Local energies for the five-state quantum Potts model on a square

The bonds ⟨ij⟩ are 1–2, 1–4, 2–3, 3–4. Each site has one of five colours. A bond with equal colours has energy J, and each change of one site's colour has amplitude −h. Enclose the lowest eigenvalue E₀ for
  (a) J = 3; h = 1
  (b) J = −3; h = 2

Bounds are rounded outwards (lower ones down, upper ones up). Percentages come from the rounded numbers as printed.

(a) No off-diagonal element is positive, so by Perron–Frobenius some ground state is nonnegative and has every symmetry. Up to the site permutations (1 2 3 4) and (1 3), and renaming the colours, the amplitudes (with their weights) are ψ₁ on AAAA (5), ψ₂ on AAAB (80), ψ₃ on AABB (40), ψ₄ on AABC (240), ψ₅ on ABAB (20), ψ₆ on ABAC (120), ψ₇ on ABCD (120). The weight w counts the configurations that share an amplitude. H is symmetric for the squared norm Σ wψ², and ⟨H⟩ = Σ wψ(Hψ)/Σ wψ². On the amplitudes, H acts as
  (Hψ)₁ = 12ψ₁ − 16ψ₂
  (Hψ)₂ = −ψ₁ + 3ψ₂ − 2ψ₃ − 6ψ₄ − ψ₅ − 3ψ₆
  (Hψ)₃ = −4ψ₂ + 6ψ₃ − 12ψ₄
  (Hψ)₄ = −2ψ₂ − 2ψ₃ − 3ψ₄ − 2ψ₆ − 4ψ₇
  (Hψ)₅ = −4ψ₂ − 12ψ₆
  (Hψ)₆ = −2ψ₂ − 4ψ₄ − 2ψ₅ − 4ψ₆ − 4ψ₇
  (Hψ)₇ = −8ψ₄ − 4ψ₆ − 4ψ₇
The row sums are −4, −10, −10, −13, −16, −16, −16, so E₀ ≥ −16 (Gershgorin).

For any positive ψ, the lowest level is a weighted average of the entry-by-entry ratios Hψ/ψ, as the overlap of ψ with that nonnegative ground state shows. So the least ratio is a lower bound (Barta), while ⟨H⟩ is an upper bound. ψ = (2, 3, 3, 4, 5, 5, 5) gives Hψ = (−24, −43, −42, −54, −72, −72, −72), with ratios of about −12, −14.33, −14, −13.5, −14.4, −14.4, −14.4. The least gives E₀ ≥ −72/5 = −14.4, and ⟨H⟩ = (−240 − 10320 − 5040 − 51840 − 7200 − 43200 − 43200)/(20 + 720 + 360 + 3840 + 500 + 3000 + 3000) = −183/13 ≤ −14.0769.

ψ = (21, 34, 33, 43, 59, 58, 57) gives Hψ = (−292, −476, −454, −607, −832, −818, −804), with ratios of about −13.90, −14, −13.76, −14.12, −14.10, −14.10, −14.11. The least gives E₀ ≥ −607/43 ≥ −14.1163, and ⟨H⟩ = (−30660 − 1294720 − 599280 − 6264240 − 981760 − 5693280 − 5499360)/(2205 + 92480 + 43560 + 443760 + 69620 + 403680 + 389880) ≤ −14.0904.

Hence −14.1163 ≤ E₀ ≤ −14.0904, a gap of 0.18% of the trial energy's depth below the best unsymmetrized configuration (at 0). Numerically (uncertified) E₀ ≈ −14.0907, so the lower bound has 99% of the slack.

(b) Now
  (Hψ)₁ = −12ψ₁ − 32ψ₂
  (Hψ)₂ = −2ψ₁ − 12ψ₂ − 4ψ₃ − 12ψ₄ − 2ψ₅ − 6ψ₆
  (Hψ)₃ = −8ψ₂ − 6ψ₃ − 24ψ₄
  (Hψ)₄ = −4ψ₂ − 4ψ₃ − 15ψ₄ − 4ψ₆ − 8ψ₇
  (Hψ)₅ = −8ψ₂ − 24ψ₆
  (Hψ)₆ = −4ψ₂ − 8ψ₄ − 4ψ₅ − 8ψ₆ − 8ψ₇
  (Hψ)₇ = −16ψ₄ − 8ψ₆ − 8ψ₇
The row sums are −44, −38, −38, −35, −32, −32, −32, so E₀ ≥ −44.

ψ = (5, 4, 5, 4, 3, 3, 3) gives Hψ = (−188, −150, −158, −132, −104, −108, −112), with ratios of about −37.6, −37.5, −31.6, −33, −34.67, −36, −37.33. The least gives E₀ ≥ −188/5 = −37.6, and ⟨H⟩ = (−4700 − 48000 − 31600 − 126720 − 6240 − 38880 − 40320)/(125 + 1280 + 1000 + 3840 + 180 + 1080 + 1080) ≤ −34.5323.

ψ = (10, 7, 7, 6, 5, 5, 5) gives Hψ = (−344, −244, −242, −206, −176, −176, −176), with ratios of about −34.4, −34.86, −34.57, −34.33, −35.2, −35.2, −35.2. The least gives E₀ ≥ −176/5 = −35.2, and ⟨H⟩ = (−17200 − 136640 − 67760 − 296640 − 17600 − 105600 − 105600)/(500 + 3920 + 1960 + 8640 + 500 + 3000 + 3000) = −9338/269 ≤ −34.7137.

ψ = (72, 51, 50, 43, 38, 38, 37) gives Hψ = (−2496, −1776, −1740, −1497, −1320, −1300, −1288), with ratios of about −34.67, −34.82, −34.8, −34.81, −34.74, −34.21, −34.81. The least gives E₀ ≥ −592/17 ≥ −34.8236, and ⟨H⟩ = (−898560 − 7246080 − 3480000 − 15449040 − 1003200 − 5928000 − 5718720)/(25920 + 208080 + 100000 + 443760 + 28880 + 173280 + 164280) ≤ −34.7173.

Hence −34.8236 ≤ E₀ ≤ −34.7173, a gap of 0.47% of the trial energy's depth below the best unsymmetrized configuration (at −12). Numerically E₀ ≈ −34.7190, so the lower bound has 98% of the slack.